A particle in a wavy disc with the harmonics 1, 4 and 5

A hard wall follows (ρ cos t, ρ sin t), with ρ = 1 + 0.3 cos t + 0.05 cos 4t − 0.05 cos 5t. Bound the lowest eigenvalue λ of the continuum −∇² inside.

Bounds, including those on the sums u and v, are rounded outwards (lower ones down, upper ones up). Percentages come from the printed bounds.

The area is 1.0475π, so Faber–Krahn gives λ ≥ 5.520. In polar coordinates, these two sums solve −∇²ψ = k²ψ exactly, for k = 2.29 and 2.44:

u = J₀(2.29r) + 0.66 J₁(2.29r) cos θ + 0.09 J₂(2.29r) cos 2θ − 0.01 J₃(2.29r) cos 3θ + 0.99 J₄(2.29r) cos 4θ − 3.4 J₅(2.29r) cos 5θ
v = J₀(2.44r) + 0.99 J₁(2.44r) cos θ − 0.1 J₂(2.44r) cos 2θ + 0.35 J₃(2.44r) cos 3θ + 0.33 J₄(2.44r) cos 4θ − 1.9 J₅(2.44r) cos 5θ

Along the part of the wall that symmetry doesn't repeat, with each term rounded to four decimals and left out if that gives zero:

t | r | u on the wall | v on the wall
0° | 1.300 | −0.2522 + 0.2294 + 0.0437 − 0.0030 + 0.1277 − 0.1416 = 0.0040 | −0.3127 + 0.2698 − 0.0485 + 0.1185 + 0.0514 − 0.1031 = −0.0246
15° | 1.302 | −0.2536 + 0.2206 + 0.0379 − 0.0022 + 0.0641 − 0.0369 = 0.0299 | −0.3139 + 0.2589 − 0.0420 + 0.0840 + 0.0258 − 0.0268 = −0.0140
30° | 1.278 | −0.2343 + 0.2091 + 0.0218 − 0.0606 + 0.1141 = 0.0501 | −0.2976 + 0.2518 − 0.0243 − 0.0245 + 0.0832 = −0.0114
45° | 1.197 | −0.1608 + 0.1999 + 0.0019 − 0.0988 + 0.0704 = 0.0126 | −0.2324 + 0.2574 − 0.0730 − 0.0402 + 0.0517 = −0.0365
60° | 1.100 | −0.0578 + 0.1625 − 0.0202 + 0.0022 − 0.0375 − 0.0343 = 0.0149 | −0.1353 + 0.2210 + 0.0234 − 0.0879 − 0.0154 − 0.0254 = −0.0196
75° | 1.054 | −0.0050 + 0.0883 − 0.0338 + 0.0014 + 0.0325 − 0.0548 = 0.0286 | −0.0838 + 0.1226 + 0.0395 − 0.0570 + 0.0134 − 0.0406 = −0.0059
90° | 1.050 | 0.0002 − 0.0389 + 0.0641 = 0.0254 | −0.0787 + 0.0454 + 0.0264 = −0.0069
105° | 0.996 | 0.0664 − 0.0928 − 0.0320 − 0.0012 + 0.0267 + 0.0423 = 0.0094 | −0.0127 − 0.1316 + 0.0377 + 0.0504 + 0.0111 + 0.0315 = −0.0136
120° | 0.850 | 0.2548 − 0.1913 − 0.0153 − 0.0012 − 0.0153 + 0.0105 = 0.0422 | 0.1814 − 0.2826 + 0.0185 + 0.0493 − 0.0064 + 0.0079 = −0.0319
135° | 0.703 | 0.4504 − 0.2664 − 0.0005 − 0.0152 − 0.0061 = 0.1622 | 0.3898 − 0.4050 + 0.0215 − 0.0064 − 0.0046 = −0.0047
150° | 0.672 | 0.4902 − 0.3218 + 0.0109 − 0.0064 − 0.0060 = 0.1669 | 0.4329 − 0.4917 − 0.0133 − 0.0027 − 0.0045 = −0.0793
165° | 0.748 | 0.3903 − 0.3688 + 0.0222 + 0.0006 + 0.0096 + 0.0030 = 0.0569 | 0.3251 − 0.5564 − 0.0270 − 0.0254 + 0.0040 + 0.0023 = −0.2774
180° | 0.800 | 0.3214 − 0.3840 + 0.0282 + 0.0010 + 0.0245 + 0.0159 = 0.0070 | 0.2516 − 0.5736 − 0.0342 − 0.0425 + 0.0103 + 0.0119 = −0.3765

A fine grid with a bound on the second derivative proves u ≥ 0.0039 and v ≤ −0.0043 on the whole wall. As v(0) = 1, a nodal domain of v lies inside, so λ ≤ 2.44² = 5.9536. If u were negative somewhere inside, that nodal domain would have the level 2.29², and so by Faber–Krahn an area of at least 1.102π. The area 1.0475π is too small. So u is positive, and by Barta λ ≥ 2.29² = 5.2441, which falls short of the first bound. Linear programs for the coefficients, which must leave a margin for the gaps in the grid, give:

highest order | lower | upper | gap/upper | time
0 | 3.4 | 13.1 | 74% | 0.2 s
1 | 4.92 | 6.47 | 24% | 0.4 s
2 | 4.96 | 6.20 | 20% | 0.4 s
4 | 5.00 | 6.05 | 17% | 0.5 s
7 | 5.49 | 5.81 | 5.5% | 0.7 s
11 | 5.57 | 5.73 | 2.8% | 1.1 s
17 | 5.59 | 5.71 | 2.1% | 1.6 s

The best lower bound, 5.59, beats Faber–Krahn by 1.3%.